Four particles with a Gaussian well: the lowest level of each permutation symmetry

Four particles of equal mass move in the three-dimensional continuum at zero total momentum, with H = Σpᵢ²/2m + Σv(rᵢⱼ) over 6 pairs and v(r) = −20 exp(−r²). Units are ħ = m = 1. Functions of their positions are sorted by Young diagrams, from the symmetric [4] to the antisymmetric [1,1,1,1]. Bound the bottom E of the spectrum for each diagram. Which orderings follow?

Bounds and ranges are rounded outwards (lower ends down, upper ends up). Gaps come from the printed numbers.

Pairs. At zero total momentum H is the sum over pairs of ap² + v with a = 2/4 (Hall–Post), so an even pair is above that operator's lowest even level, and an odd pair above its lowest odd one (0 if there is none). These are at least −11.49 and −6.55. On average, even pairs outnumber odd ones by the diagram's content, Σ(column − row).
Stars. H is also half the sum, over each choice of a central particle, of the others moving independently around it in ap² + v with a = 1/3 (Lévy-Leblond). They must fill its levels as if each column of the diagram were one kind of fermion. Let Fₙ be the sum of the lowest n states; labels such as 1p count the levels within a partial wave. A column of length n then contributes [(4 − n)Fₙ + nFₙ₋₁]/2. The lowest states are at or above −12.90 (1s) and −8.64 (1p ×3).
diagram | content | even, odd pairs | pairs: E ≥
[4] | 6 | 6, 0 | −68.94
[3,1] | 2 | 4, 2 | −59.06
[2,2] | 0 | 3, 3 | −54.12
[2,1,1] | −2 | 2, 4 | −49.18
[1,1,1,1] | −6 | 0, 6 | −39.30
Stars beat pairs for none of these; for [1,1,1,1] they give 2 F₃ ≥ −60.36.

Upper bounds come from one determinant for each column, a product that has exactly that symmetry because the columns fill nested sets of oscillator orbitals, the lowest being exp(−r²/2s), filled in the order x, y, z, xx, xy, xz, yy, …. With Q quanta, their internal kinetic energy is (Q + 4.5)/2s, and their potential energy is a sum of Talmi integrals Iₖ, the means of v in the densities r²ᵏ exp(−r²/2s). As v is concave in r², any tangent α + λr² lies above it, and that solvable problem bounds E from the same side (envelope theory). The gap to the best lower bound is relative to the size of the lower bound.
diagram | Q | ⟨V⟩ | s | E ≤ | envelope: E ≤ | gap
[4] | 0 | 6I₀ | 0.0991 | −68.78 | −66.60 | 0.23%
[3,1] | 1 | 4I₀ + 2I₁ | 0.104 | −58.75 | −55.75 | 0.52%
[2,2] | 2 | (11/4)I₀ + (5/2)I₁ + (3/4)I₂ | 0.11 | −49.16 | −45.31 | 9.2%
[2,1,1] | 2 | 2I₀ + 4I₁ | 0.109 | −48.80 | −45.31 | 0.77%
[1,1,1,1] | 3 | 6I₁ | 0.113 | −38.91 | −35.29 | 0.99%

What follows. The bounds order 9 of the 10 pairs of diagrams, through chains of these steps: [4] is below [3,1]; [3,1] is below [2,2] and [2,1,1]; [2,2] and [2,1,1] are below [1,1,1,1]. The step from [4] to [3,1] costs between 9.72 and 10.19.